How much do the electrons of Ag¹⁶⁺ repel?

Ag¹⁶⁺ (gallium-like silver) has 31 electrons and a fixed nucleus, with H = Σᵢ(−½∇ᵢ² − 47/rᵢ) + W (continuum, nonrelativistic, atomic units), where W sums 1/rᵢⱼ over 465 pairs. Bound ⟨W⟩ and ⟨Σ1/rᵢ⟩ in an exact ground state, of energy E.

Bounds are rounded outwards (lower ones down, upper ones up). The gap and percentages come from the printed numbers.

The Hartree–Fock determinant [Ar] 3d¹⁰ 4s² 4p ²P° gives E ≤ −5102. So for any number t, a lower bound L on H + tW gives, in the ground state, t⟨W⟩ ≥ L − E ≥ L + 5102. Smearing the 31 electrons to Gaussians of width s lowers their repulsion, and their difference from a screening charge (charges q shaped like exp(−r²/a²)) has a positive Coulomb energy. Dropping that square gives Onsager's inequality W ≥ Σᵢu(rᵢ) − D, with u(r) = maxₛ[Σq erf(r/√(a² + s²))/r − 1/(√(2π)s)] and D = ΣΣqq′/√(π(a² + a′²)). That leaves independent electrons, whose lowest levels we add up. At t = 0, (q, a) = (1.8, 0.032), (6.1, 0.095), (16.5, 0.27), (6.5, 0.6) gives D ≤ 1550.21 (the unrounded sum of self-energies near 40.4, 156, 402, 28.1 and cross terms near 124, 123, 22.0, 397, 73.6, 184). At a few radii, with one term for each Gaussian and the smeared electron's self-energy last, adding the terms as rounded:

r | best s | u(r) | screened charge 47 − ru
0.02 | 0.023 | 47 + 69 + 69 + 12 − 17 = 180 | 43.4
0.05 | 0.031 | 32.0 + 63.5 + 67.7 + 12.2 − 12.9 = 162.5 | 38.9
0.1 | 0.048 | 17.7 + 49.8 + 65.0 + 12.1 − 8.3 = 136.3 | 33.4
0.2 | 0.079 | 9.0 + 29.8 + 56.5 + 11.7 − 5.0 = 102.0 | 26.6
0.5 | 0.18 | 3.60 + 12.19 + 32.03 + 9.63 − 2.22 = 55.23 | 19.4
1 | 0.41 | 1.80 + 6.10 + 16.43 + 6.16 − 0.97 = 29.52 | 17.5
2 | 0.91 | 0.90 + 3.04 + 8.23 + 3.22 − 0.44 = 14.95 | 17.1

Lower bounds on the filled levels of −½∇² − 47/r + u are 1s² −931.49, 2s² −150.38, 2p⁶ −142.07, 3s² −40.58, 3p⁶ −37.08, 3d¹⁰ −30.47, 4s² −16.75, 4p −15.44, so E ≥ −3673.44 − 1550.21 ≥ −5224. That gap, 122 or 2.4% of the upper bound's size, gets divided by t, so t can't be small, while a large t distorts the atom.

The ground state's kinetic energy is |E| (virial theorem), so rescaling it gives the sharper 2|E| − t⟨W⟩ ≤ 2√(|E||L|). As |E| − √(|E||L|) grows with |E| here, 5102 may stand for |E|. The table shows both versions.

t | L | ⟨W⟩, plain | ⟨W⟩, rescaled
−1 | −6835 | ≤ 1733 | ≤ 1607
−0.95 | −6744 | ≤ 1729 | ≤ 1609
−0.7 | −6305 | ≤ 1719 | ≤ 1628
−0.5 | −5974 | ≤ 1744 | ≤ 1676
−0.3 | −5660 | ≤ 1860 | ≤ 1812
−0.15 | −5437 | ≤ 2234 | ≤ 2198
0.15 | −5022 | ≥ 533 | ≥ 535
0.3 | −4831 | ≥ 903 | ≥ 915
0.5 | −4596 | ≥ 1012 | ≥ 1038
0.7 | −4390 | ≥ 1017 | ≥ 1055
1 | −4145 | ≥ 957 | ≥ 1006
1.5 | −3847 | ≥ 836 | ≥ 895

At t = −1, the repulsion is gone, and L = −47²(2/2 + 8/8 + 18/18 + 3/32). Hence ⟨W⟩ ≤ 2(5102 − √(5102 × 6835))/(−1) ≤ 1607.

At t = 0.7, with u and D multiplied by 1.7, (q, a) = (2, 0.035), (7, 0.11), (15.4, 0.39), (4.6, 1.2) gives 1.7D ≤ 1871.50 (the unrounded sum of self-energies near 77.5, 302, 412, 12.0 and cross terms near 233, 151, 14.7, 510, 51.3, 108) and, per electron, the lower bounds 1s² −858.74, 2s² −101.66, 2p⁶ −89.85, 3s² −10.08, 3p⁶ −6.28, 13 at the edge of the continuum −0.01, so H + tW ≥ −2517.87 − 1871.50 ≥ −4390. Hence ⟨W⟩ ≥ 2(5102 − √(5102 × 4390))/0.7 ≥ 1055.

So 1055 ≤ ⟨W⟩ ≤ 1607, around the determinant's 1471. The width is 38% of that value and 4.5 times the energy gap, and rescaling removed 21% of the plain interval. The virial theorem also gives 47⟨Σ1/rᵢ⟩ = ⟨W⟩ + 2|E|, so ⟨Σ1/rᵢ⟩ is between (1055 + 10204)/47 ≥ 239 and (1607 + 10448)/47 ≤ 257. The determinant has 2 × 46.5 + 2 × 10.6 + 6 × 10.6 + 2 × 3.8 + 6 × 3.7 + 10 × 3.6 + 2 × 1.7 + 1 × 1.6 ≈ 249, subshell by subshell. The ratio of repulsion to nuclear attraction, ⟨W⟩/(⟨W⟩ + 2|E|), lies between 0.091 and 0.137.